Stacking of close-packed layers, with J₁, J₂, J₃, J₅, K and L

An infinite stack of close-packed layers has each layer in position A, B or C, unlike the one below. Let σᵢ = +1 if the step to layer i is A→B, B→C or C→A, and −1 otherwise. The energy is the sum over i of w = −J₁σᵢ₋₁σᵢ − J₂σᵢ₋₂σᵢ − J₃σᵢ₋₃σᵢ − J₅σᵢ₋₅σᵢ − Kσᵢ₋₅σᵢ₋₃σᵢ₋₂σᵢ − Lσᵢ₋₅σᵢ₋₄σᵢ₋₁σᵢ. Bound the least energy per layer, E₀, over all sequences, for (J₁, J₂, J₃, J₅, K, L) = (3, −6, 5, 3, −2, −7), (−2, −1, 1, 2, −1, −1) and (−2, −1, −2, 1, −2, 1).

Call a layer h if its two neighbours have the same position, and c otherwise. Then σ changes sign exactly at the h layers, so the letters fix every term. A sequence is a walk v → v′ on 16 states, the last four symbols, and w(x) is the cost of appending x. For any function u, u(v′) − u(v) telescopes, so E₀ ≥ min [w + u(v′) − u(v)] over all steps. Any cycle's mean cost is an upper bound, and the best u reaches the minimum mean cycle.

For (3, −6, 5, 3, −2, −7), no step is cheaper than appending c to hhhh, so E₀ ≥ −3 − 6 − 5 − 3 − 2 − 7 = −26. Let fₖ(v) = min [w + fₖ₋₁(v′)], with f₀ = 0, be the least cost of k steps from v.

v | w(c) | w(h) | f₁ | f₂ | f₃ | f₄ | f₅ | f₆ | f₇
cccc | 4 | −4 | −4 | −8 | −20 | −30 | −40 | −48 | −58
ccch | 4 | −4 | −4 | −16 | −26 | −36 | −44 | −54 | −58
cchc | 20 | −20 | −20 | −22 | −38 | −48 | −58 | −62 | −68
cchh | −12 | 12 | −12 | −22 | −32 | −36 | −42 | −54 | −74
chcc | 6 | −6 | −6 | −18 | −38 | −40 | −56 | −66 | −76
chch | 2 | −2 | −2 | −18 | −28 | −38 | −42 | −48 | −60
chhc | 10 | −10 | −10 | −20 | −24 | −30 | −42 | −62 | −64
chhh | −2 | 2 | −2 | −24 | −30 | −40 | −44 | −50 | −62
hccc | −8 | 8 | −8 | −12 | −16 | −28 | −38 | −48 | −56
hcch | −12 | 12 | −12 | −32 | −34 | −50 | −60 | −70 | −74
hchc | −4 | 4 | −4 | −10 | −22 | −42 | −44 | −60 | −70
hchh | −16 | 16 | −16 | −26 | −36 | −40 | −46 | −58 | −78
hhcc | −10 | 10 | −10 | −18 | −22 | −26 | −40 | −50 | −60
hhch | −10 | 10 | −10 | −14 | −20 | −32 | −52 | −54 | −70
hhhc | 6 | −6 | −6 | −16 | −20 | −26 | −38 | −58 | −60
hhhh | −26 | 26 | −26 | −32 | −42 | −46 | −52 | −64 | −84

Cutting the walk into free pieces of k steps gives E₀ ≥ min fₖ/k = −26, −16, −14, −25/2, −12, −35/3, −12. Karp's algorithm finds the cycle (cchchhch) = 8H, which gives E₀ ≤ −10, leaving gaps of 44%, 17%, 11%, 6.9%, 5.6%, 4.6%, 5.6%. Gaps are relative to the full range of the energy per layer, from the minimum to the maximum mean cycle, 36. Take u = min [fₖ + 10k] over k = 0 to 7. Then no excess Δ = w + u(v′) − u(v) + 10 is negative:

v | u | Δ(c) | Δ(h)
cccc | 0 | 14 | 6
ccch | 0 | 4 | 2
cchc | −10 | 32 | 0
cchh | −4 | 0 | 22
chcc | −8 | 24 | 0
chch | 0 | 10 | 0
chhc | −2 | 22 | 0
chhh | −4 | 12 | 0
hccc | 0 | 2 | 18
hcch | −12 | 0 | 30
hchc | −2 | 0 | 16
hchh | −8 | 0 | 30
hhcc | 0 | 0 | 8
hhch | −2 | 0 | 14
hhhc | 0 | 16 | 2
hhhh | −16 | 0 | 36

Δ vanishes along hhch → hchc → chcc → hcch → cchc → chch → hchh → chhc → hhch, which repeats (cchchhch), the polytype 8H with layers ABCACBCB, so E₀ = (J₂ + 2L)/2 = −10. No other cycle ties. A cheapest fault, …(cchchhch) cchchcchchhch (cchchhch)…, pays 10 on chch → hchc. Now vary J₂ alone. As E₀ is concave, certificates at the crossings and limits (not shown) prove the whole table.

a ground state | E₀ | range
(ch) = 4H | 9 + J₂ | J₂ ≤ −67/2
(cchch) = 15R | (3J₂ − 22)/5 | −67/2 ≤ J₂ ≤ −26
(cchchhch) = 8H | (J₂ − 14)/2 | −26 ≤ J₂ ≤ 0
(cccchhhh) = 24R | (−14 − J₂)/2 | 0 ≤ J₂ ≤ 10
(c) = 3C | −2 − J₂ | J₂ ≥ 10

For (−2, −1, 1, 2, −1, −1), no step is cheaper than appending h to cchc, so E₀ ≥ −2 − 1 − 1 − 2 − 1 − 1 = −8.

v | w(c) | w(h) | f₁ | f₂ | f₃ | f₄
cccc | 2 | −2 | −2 | −6 | −8 | −10
ccch | 4 | −4 | −4 | −6 | −8 | −10
cchc | 8 | −8 | −8 | −10 | −12 | −16
cchh | −2 | 2 | −2 | −4 | −6 | −12
chcc | 4 | −4 | −4 | −4 | −12 | −14
chch | 2 | −2 | −2 | −4 | −8 | −12
chhc | 2 | −2 | −2 | −4 | −6 | −10
chhh | 4 | −4 | −4 | −8 | −14 | −16
hccc | 2 | −2 | −2 | −6 | −8 | −10
hcch | 0 | 0 | 0 | −8 | −10 | −12
hchc | 0 | 0 | 0 | −4 | −4 | −12
hchh | 2 | −2 | −2 | −6 | −10 | −16
hhcc | 0 | 0 | 0 | −2 | −8 | −10
hhch | 2 | −2 | −2 | −4 | −8 | −12
hhhc | 6 | −6 | −6 | −8 | −10 | −14
hhhh | −4 | 4 | −4 | −10 | −12 | −14

So E₀ ≥ min fₖ/k = −8, −5, −14/3, −4. Karp's algorithm finds the cycle (chhhh) = 15R, which gives E₀ ≤ −18/5, leaving gaps of 58%, 18%, 14%, 5.3%. Gaps are relative to the full range, 38/5. Take u = min [fₖ + (18/5)k] over k = 0 to 4. Then no excess Δ = w + u(v′) − u(v) + 18/5 is negative:

v | u | Δ(c) | Δ(h)
cccc | 0 | 28/5 | 6/5
ccch | −2/5 | 18/5 | 0
cchc | −22/5 | 74/5 | 0
cchh | 0 | 8/5 | 12/5
chcc | −6/5 | 44/5 | 0
chch | 0 | 28/5 | 0
chhc | 0 | 28/5 | 8/5
chhh | −16/5 | 42/5 | 0
hccc | 0 | 28/5 | 6/5
hcch | −4/5 | 0 | 22/5
hchc | 0 | 12/5 | 18/5
hchh | −8/5 | 36/5 | 0
hhcc | 0 | 18/5 | 14/5
hhch | 0 | 28/5 | 0
hhhc | −12/5 | 12 | 0
hhhh | −14/5 | 0 | 38/5

Δ vanishes along hhhh → hhhc → hhch → hchh → chhh → hhhh, which repeats (chhhh), the polytype 15R with layers ABCBCBCACACABAB, so E₀ = (3J₁ − J₂ − J₃ − 5J₅ + 3K − L)/5 = −18/5. No other cycle ties. A cheapest fault, …(chhhh) h (chhhh)…, pays 38/5 on hhhh → hhhh. Now vary J₃ alone.

a ground state | E₀ | range
(cch) = 6H | (1 + 3J₃)/3 | J₃ ≤ −22/3
(cchch) = 15R | (3J₃ − 13)/5 | −22/3 ≤ J₃ ≤ −1
(chhhh) = 15R | (−17 − J₃)/5 | −1 ≤ J₃ ≤ 14/3
(chh) = 9R | (1 − 3J₃)/3 | J₃ ≥ 14/3

For (−2, −1, −2, 1, −2, 1), no step is cheaper than appending h to hchh, so E₀ ≥ −2 + 1 − 2 − 1 − 2 − 1 = −7.

v | w(c) | w(h) | f₁ | f₂ | f₃ | f₄ | f₅ | f₆
cccc | 5 | −5 | −5 | −8 | −11 | −12 | −17 | −22
ccch | −3 | 3 | −3 | −6 | −7 | −12 | −17 | −18
cchc | 3 | −3 | −3 | −4 | −9 | −14 | −15 | −18
cchh | −1 | 1 | −1 | −4 | −11 | −12 | −13 | −16
chcc | 3 | −3 | −3 | −4 | −5 | −8 | −15 | −16
chch | −1 | 1 | −1 | −6 | −11 | −12 | −15 | −16
chhc | −3 | 3 | −3 | −10 | −11 | −12 | −15 | −22
chhh | 5 | −5 | −5 | −6 | −9 | −10 | −15 | −20
hccc | 5 | −5 | −5 | −8 | −11 | −12 | −17 | −22
hcch | 1 | −1 | −1 | −2 | −5 | −12 | −13 | −14
hchc | −1 | 1 | −1 | −4 | −5 | −10 | −11 | −16
hchh | 7 | −7 | −7 | −12 | −13 | −16 | −17 | −22
hhcc | 7 | −7 | −7 | −8 | −9 | −12 | −19 | −20
hhch | −1 | 1 | −1 | −6 | −11 | −12 | −15 | −16
hhhc | 5 | −5 | −5 | −6 | −11 | −16 | −17 | −20
hhhh | 1 | −1 | −1 | −4 | −5 | −10 | −15 | −16

So E₀ ≥ min fₖ/k = −7, −6, −13/3, −4, −19/5, −11/3. Karp's algorithm finds the cycle (cchh) = 12R, which gives E₀ ≤ −3, leaving gaps of 50%, 38%, 17%, 13%, 10%, 8.3%. Gaps are relative to the full range, 8. Take u = min [fₖ + 3k] over k = 0 to 6. Then no excess Δ = w + u(v′) − u(v) + 3 is negative:

v | u | Δ(c) | Δ(h)
cccc | −4 | 8 | 0
ccch | −2 | 0 | 6
cchc | −2 | 8 | 0
cchh | −2 | 0 | 4
chcc | 0 | 2 | 0
chch | −2 | 4 | 0
chhc | −4 | 0 | 8
chhh | −2 | 6 | 0
hccc | −4 | 8 | 0
hcch | 0 | 2 | 0
hchc | 0 | 2 | 2
hchh | −6 | 12 | 0
hhcc | −4 | 10 | 0
hhch | −2 | 4 | 0
hhhc | −4 | 8 | 0
hhhh | 0 | 0 | 2

Δ vanishes along cchh → chhc → hhcc → hcch → cchh, which repeats (cchh), the polytype 12R with layers ABCACABCBCAB, so E₀ = K − L = −3. The only other such cycle, (chhhh) = 15R, shares no state with it, so there is no residual entropy. Now vary J₃ alone.

a ground state | E₀ | range
(h) = 2H | 1 + J₃ | J₃ ≤ −4
(cchh) = 12R | −3 | −4 ≤ J₃ ≤ −2
(chhhh) = 15R | (−17 − J₃)/5 | −2 ≤ J₃ ≤ 3
(chhh) = 8H | (−5 − J₃)/2 | 3 ≤ J₃ ≤ 25/3
(chh) = 9R | (5 − 3J₃)/3 | J₃ ≥ 25/3